A lower bound worked in full for the vinylacetylene radical cation (H₂CCHCCH⁺) with C4–H4 at 1.3 Å, (3e, 3o)

The model geometry is planar Cs, with these bond lengths in Å: C1–C2 1.39; C2–C3 1.38; C3–C4 1.24; C1–H1 1.09; C1–H2 1.09; C2–H3 1.09; C4–H4 1.08. Angles: C2–C3–C4 180°, C3–C4–H4 180°, C3–C2–C1 122°, H3–C2–C1 120°, H1–C1–C2 120°, H2–C1–C2 121°. Dihedral: C3–C2–C1–H1 180°. From there C4–H4 is set to 1.3 Å, the pieces moving rigidly. H is the Coulomb Hamiltonian of 3 electrons in the 3 natural orbitals of a ²A″ CASSCF/6-31G solution, with 12 inner orbitals (11 a′, 1 a″) kept full.

Orbitals (Cs labels; main atomic weights):
1 (a′): σ(C4–H4); C4 2p 38%, H4 1s 36%
2 (a″): π(C1–C2); C1 2p 50%, C2 2p 22%
3 (a′): σ*(C4–H4); H4 1s 61%, C4 2s 20%

With E_pq = Σ_σ a†_pσ a_qσ, and leaving out the constant energy of the nuclei and inner orbitals, H = Σ h_pq E_pq + ½ Σ (pq|rs)(E_pq E_rs − δ_qr E_ps). The integrals below, rounded to whole millihartrees (mEh), define this finite model, whose lower bounds say nothing about the continuum. Those not related to them by permutation symmetry are zero.
h₁₁ = −1710, h₂₂ = −1017, h₃₃ = −1048, h₁₃ = 76
(11|11) = 634, (22|22) = 359, (33|33) = 676, (11|22) = 207, (11|33) = 626, (22|33) = 200
(12|12) = 7, (13|13) = 171, (23|23) = 5
(11|13) = −31, (12|23) = −6, (13|22) = −40, (13|33) = 21

Enclose its lowest doublet energy E by a trial state and a certificate short enough to check.

Energy bounds are rounded outwards (lower ones down, upper ones up), and floors on eigenvalues are rounded down. Gaps come from the printed energies.

The determinant Φ with occupations |210⟩ has E₀ = 2h₁₁ + h₂₂ + (11|11) + 2(11|22) − (12|12) = −3396. These orthogonal functions have its spin:
E₃₁²Φ/2, with coupling to Φ (13|13) = 171, lies −2h₁₁ + 2h₃₃ − (11|11) + (33|33) − 2(11|22) + 2(22|33) + (12|12) − (23|23) = 1354 above it
On Φ and these, H − E₀ has the lower triangle [0; 171, 1354]. The coefficients 1, −0.12 give E ≤ −3396 − 21.5424/1.0144 ≤ −3417.23. Full CI, which is numerically exact, gives E ≤ −3417.394, so the correlation energy E₀ − E is 21.394 mEh.

On 3 electrons, H is a sum over pairs of K = (h + h′)/2 + v, where h and h′ act on the pair's two electrons and v is their repulsion. A doublet has on average 1.5 singlet and 1.5 triplet pairs. Each costs at least K's lowest eigenvalue for its spin (the D condition). The normalized pair 11 has 2×(−1710)/2 + 634 = −1076.0, and 12 has (−1710 − 1017)/2 + 207 ± 7. Here are K's blocks, as rounded lower triangles, each with a floor on its eigenvalues that was proved by exact elimination.
Singlet 11, 13, 22, 33: [−1076.0; 9.9, −582.0; 7.0, −8.5, −658.0; 171.0, 83.4, 5.0, −372.0] ≥ −1115.6
Singlet 12, 23: [−1149.5; −8.0, −827.5] ≥ −1149.7
Triplet 12, 23: [−1163.5; −4.0, −837.5] ≥ −1163.6
Triplet 13: −924.0
So E ≥ −1.5×1149.7 − 1.5×1163.6 ≥ −3470.0, a gap of 246% of the correlation energy.

Holes give the Q condition. The full shell has the Fock elements F₁₁ = −1710 + 634 + 2×207 − 7 + 2×626 − 171 = 412, F₂₂ = −1017 + 359 + 2×207 − 7 + 2×200 − 5 = 144, F₃₃ = −1048 + 676 + 2×626 − 171 + 2×200 − 5 = 1104 and F₁₃ = −8, and the energy tr(h + F) = −2115. Its 3 holes have −F for h and the same repulsion, and form 1.5 singlet and 1.5 triplet pairs.
Singlet 11, 13, 22, 33: [222.0; −38.2, 39.0; 7.0, −8.5, 215.0; 171.0, 35.4, 5.0, −428.0] ≥ −474.0
Singlet 12, 23: [−64.0; −42.0, −419.0] ≥ −424.0
Triplet 12, 23: [−78.0; 30.0, −429.0] ≥ −431.6
Triplet 13: −303.0
So E ≥ −2115 − 1.5×474.0 − 1.5×431.6 = −3473.4, a gap of 262%.

Subtracting squares first does better. Let γ_pq = ⟨E_pq⟩ and Γ_pq,rs = Σ_στ ⟨a†_pσ a†_qτ a_sτ a_rσ⟩ = Γ_qp,sr = Γ_rs,pq in a real state, so that ⟨H⟩ = Σ h_pq γ_pq + ½ Σ (pr|qs) Γ_pq,rs. ‖B‖² is ⟨B†B⟩ summed over any spin components, P†_pq = a†_p↑a†_q↓ + a†_q↑a†_p↓ (one term if p = q), and σ_pq = a†_p σ a_q with Pauli's matrices.
s₁ = ‖P†₂₂‖² = 1 − γ₂₂ + 0.5Γ₂₂,₂₂
s₂ = ‖σ₁₃ − 0.12σ₃₁ + 0.02σ₂₂‖² = 0.0432γ₁₁ + 0.0012γ₂₂ + 3γ₃₃ − 2.0288Γ₁₃,₁₃ − 1.0144Γ₁₃,₃₁ − 0.0012Γ₂₂,₂₂ + 0.72Γ₁₁,₃₃ − 0.0704Γ₁₂,₂₃ − 0.0352Γ₁₂,₃₂

In ⟨H⟩ − 131.3s₁ − 211.5s₂, these coefficients change:
constant: −131.3
γ₁₁: −1710 − 0.0432×211.5 ≈ −1719.14
γ₂₂: −1017 + 131.3 − 0.0012×211.5 ≈ −885.95
γ₃₃: −1048 − 3×211.5 = −1682.5
Γ₁₃,₁₃: 626 + 2.0288×211.5 ≈ 1055.09
Γ₁₃,₃₁: 171 + 1.0144×211.5 ≈ 385.55
Γ₂₂,₂₂: 179.5 − 0.5×131.3 + 0.0012×211.5 ≈ 114.1
Γ₁₁,₃₃: 171 − 0.72×211.5 = 18.72
Γ₁₂,₂₃: −12 + 0.0704×211.5 ≈ 2.89
Γ₁₂,₃₂: −80 + 0.0352×211.5 ≈ −72.56
Sharing each, unrounded, among its equal moments gives new integrals, and a new K.
Singlet 11, 13, 22, 33: [−1085.14; 9.90, −260.18; 7.00, −8.49, −657.75; 18.72, 83.44, 5.00, −1006.50] ≥ −1089.55
Singlet 12, 23: [−1088.55; 3.17, −1079.23] ≥ −1089.53
Triplet 12, 23: [−1102.55; −0.28, −1089.23] ≥ −1102.56
Triplet 13: at least −1031.28
So E ≥ −131.3 − 1.5×1089.55 − 1.5×1102.56 ≥ −3419.47, a gap of 9.7%, and with the short trial state −3419.47 ≤ E ≤ −3417.23.

What each square buys, with the weights optimized afresh each time:
square | E ≥ with those up to it | E ≥ with all but it
s₁ | −3435.8 | −3469.9
s₂ | −3419.5 | −3435.8

A semidefinite program over all squares of aa, a†a† and a†a (DQG) certifies −3417.424 (a gap of 0.14%, in 0.01 s). Adding T1 and T2′, the sums of two squares of cubic operators whose three-electron terms cancel, gives −3417.395 (exact but for rounding).